Choosing moments to bound the energy of a seven-site cluster with 11 bonds in the Hubbard model

The seven sites have one orbital each, and the 11 bonds are 1–2–3–4–5–6, 1–5, 2–4, 2–5, 2–6, 2–7 and 4–7. The Hamiltonian is H = −t Σ hᵢⱼ + U Σ nᵢ↑nᵢ↓, where hᵢⱼ = Σσ (c†ᵢσ cⱼσ + h.c.) hops along a bond. Here t = 1 and U = 8, so energies are in units of t.

E₀ is the lowest energy of this finite lattice model with eight electrons. Which of nine families of constraints raise a lower bound on it most cheaply?

Bounds are rounded outwards (lower ones down, upper ones up), and in the table of candidates, shares between 1.5% and 2% are rounded down. Unless stated otherwise, gaps and percentages come from the printed numbers.

The one-electron levels are −3.562, −1, 0 (twice), 0.562 and 2 (twice), so eight free electrons close a shell below a gap of 0.562, at a total of −9.12. With the interaction, the best determinant found, with Sᶻ = 1, gives E₀ ≤ 4.164, and a Lanczos vector of spin 0 over 1225 determinants gives E₀ ≤ 3.603. Their difference, 0.561, serves as the correlation energy.

A ground state makes the matrix ⟨A†B⟩ positive semidefinite for A, B in any list of operators, and has ⟨A†(Σnᵢ − 8)⟩ = 0, so the least ⟨H⟩ under these conditions is a lower bound. The first list has 1, cᵢσ, nᵢ, nᵢ↑nᵢ↓, cᵢ↑cᵢ↓, the spins Sᵢ and their adjoints. Averaging over spin rotations and the eight permutations of the sites that preserve H leaves 52 unknown moments, and the bound is −0.550. No state has the optimal moments found. They make site 2 empty, single and double with probabilities p₀ = 0.000, p₁ = 1.000 and p₂ = 0.000, for which Cauchy–Schwarz limits √(⟨h₁₂⟩² + ⟨h₂₃⟩² + ⟨h₂₄⟩² + ⟨h₂₅⟩² + ⟨h₂₆⟩² + ⟨h₂₇⟩²) to √(8p₁)(√p₀ + √p₂) = 0.00, yet they have √(0.734² + 0.734² + 0.579² + 0.579² + 0.734² + 0.734²) = 1.68.

At site 4 the equations of motion are
  [c₄↑, H] = −c₂↑ − c₃↑ − c₅↑ − c₇↑ + 8n₄↓c₄↑,
  [n₄↓c₄↑, H] = 8n₄↓c₄↑ − (n₄↓c₂↑ − S⁻₄c₂↓ + c†₂↓c₄↑c₄↓) − (n₄↓c₃↑ − S⁻₄c₃↓ + c†₃↓c₄↑c₄↓) − (n₄↓c₅↑ − S⁻₄c₅↓ + c†₅↓c₄↑c₄↓) − (n₄↓c₇↑ − S⁻₄c₇↓ + c†₇↓c₄↑c₄↓).
They suggest some of these nine candidates, each taken together with adjoints, spin-rotated images and i ↔ j:
- Hubbard operators: nᵢ↓cᵢ↑ on the 7 sites
- bond hops: c†ᵢσ cⱼσ′ on the 11 bonds
- spin-dressed electrons: Sᶻᵢcⱼ↑ + S⁻ᵢcⱼ↓ on the 11 bonds
- charge-dressed electrons: nᵢcⱼ↑ on the 11 bonds
- spin-dressed Hubbard operators: Sᶻᵢ(nⱼ↓ − ½)cⱼ↑ + S⁻ᵢ(nⱼ↑ − ½)cⱼ↓ on the 11 bonds
- distant pair dressings: c†ₖ↓cᵢ↑cᵢ↓ on the 10 pairs i, k two bonds apart
- distant hops: c†ᵢσ cₖσ′ on the 10 pairs i, k two bonds apart
- four-site density matrices: ρ ⪰ 0 on the 26 connected sets of four
- stationarity conditions: ⟨[H, A†B]⟩ = 0, true of any eigenstate, for A and B of the form cᵢ↑ or nᵢ↓cᵢ↑

Each round tries every candidate left. The table gives the share of the remaining gap that it closes, and in brackets the moments that it adds. Of those that close at least 2% and a third of the round's largest share, the best per added moment is kept. A row ends when its family is kept. We stop after six rounds. Figures for sets whose bounds aren't printed use unrounded values.

candidate | round 1 | round 2 | round 3 | round 4 | round 5 | round 6
Hubbard operators | 63% (18)
bond hops | 55% (83) | 14% (76) | 4% (54) | 13% (54) | 1.8% (0) | 0.3% (0)
spin-dressed electrons | 0% (85) | 63% (90)
charge-dressed electrons | 22% (80) | 26% (85) | 19% (113) | 16% (161) | 15% (0)
spin-dressed Hubbard operators | 0% (99) | 28% (90) | 33% (112)
distant pair dressings | 4% (45) | 4% (58) | 4% (99) | 5% (145) | 6% (20) | 6% (26)
distant hops | 1.6% (56) | 0% (52) | 5% (40) | 7% (40) | 0.2% (8) | 0.1% (8)
four-site density matrices | 91% (3398) | 83% (3380) | 70% (3290) | 69% (3178)
stationarity conditions | 0% (19) | 3% (14) | 0.5% (14) | 0.4% (14) | 3% (0) | 3% (0)

round | added | moments | largest block | seconds for the kept set | E₀ ≥ | gap/correlation energy
1 | Hubbard operators | 70 | 6 | 0.05 | 2.055 | 276%
2 | spin-dressed electrons | 160 | 13 | 0.09 | 3.036 | 101%
3 | spin-dressed Hubbard operators | 272 | 20 | 0.2 | 3.221 | 68%
4 | four-site density matrices | 3450 | 20 | 24 | 3.483 | 21%
5 | charge-dressed electrons | 3450 | 26 | 26 | 3.501 | 18%
6 | stationarity conditions | 3450 | 26 | 19 | 3.504 | 18%

The spin-dressed electrons work together with the Hubbard operators: they raise the bound by under 0.001 in round 1, but by 0.981 in round 2. Once the Hubbard operators are in, the gain from bond hops falls from 2.264 to 0.224. Leaving one family out of the final set multiplies its gap by 2.0 (Hubbard operators), 1.80 (spin-dressed electrons), 1.51 (spin-dressed Hubbard operators), 3.3 (four-site density matrices), 1.17 (charge-dressed electrons) and 1.03 (stationarity conditions).

Here are some uncertified moments of the optima found, beside the symmetry-averaged trial state's. Spin correlations are left out where the energy needn't fix them yet.

moment | round 1 | round 2 | round 6 | trial state
⟨n₁⟩ | 1.107 | 1.115 | 1.113 | 1.107
⟨n₂⟩ | 1.184 | 1.179 | 1.167 | 1.164
⟨n₄⟩ | 1.193 | 1.181 | 1.192 | 1.205
⟨n₁↑n₁↓⟩ | 0.121 | 0.130 | 0.126 | 0.117
⟨n₂↑n₂↓⟩ | 0.195 | 0.215 | 0.214 | 0.223
⟨n₄↑n₄↓⟩ | 0.209 | 0.205 | 0.215 | 0.219
⟨h₁₂⟩ | 0.599 | 0.570 | 0.558 | 0.624
⟨h₁₅⟩ | 0.775 | 0.639 | 0.509 | 0.355
⟨h₂₄⟩ | 0.360 | 0.355 | 0.395 | 0.407
⟨h₄₅⟩ | 0.497 | 0.567 | 0.625 | 0.715
⟨S₁·S₂⟩ | – | −0.134 | −0.162 | −0.148
⟨S₁·S₅⟩ | – | −0.168 | −0.104 | 0.106
⟨S₂·S₄⟩ | – | 0.064 | 0.053 | 0.028
⟨S₄·S₅⟩ | – | −0.067 | −0.115 | −0.271

The mean occupations per one-electron orbital, each rounded on its own, are:

level | round 1 | round 2 | round 6 | trial state
−3.562 | 1.998 | 1.896 | 1.878 | 1.879
−1.000 | 1.869 | 1.754 | 1.642 | 1.663
0.000 | 1.107 | 1.157 | 1.133 | 1.000
0.562 | 1.092 | 1.166 | 1.238 | 1.395
2.000 | 0.414 | 0.434 | 0.488 | 0.532

With the multipliers checked in interval arithmetic, the families kept give 3.504 ≤ E₀ ≤ 3.603. For other values of U, here is the bracket with the first list and Hubbard operators, and the share of it that one more family closes. Families that would need 1800 moments or more in the original model are left out.

U | −8 | −2 | 1 | 2 | 4 | 16
E₀ ≤ | −35.060 | −14.687 | −6.672 | −4.545 | −1.404 | 12.149
E₀ ≥ | −35.938 | −14.963 | −6.898 | −5.285 | −2.583 | 10.487
bond hops | 23% | 35% | 56% | 26% | 18% | 12%
spin-dressed electrons | 18% | 49% | 83% | 53% | 57% | 69%
charge-dressed electrons | 62% | 58% | 35% | 19% | 19% | 41%
spin-dressed Hubbard operators | 18% | 22% | 23% | 7% | 16% | 42%
distant pair dressings | 6% | 19% | 9% | 10% | 9% | 2%
distant hops | 0% | 0% | <0.1% | 4% | 3% | 0%
stationarity conditions | 2% | 0.2% | 1% | 2% | 2% | 2%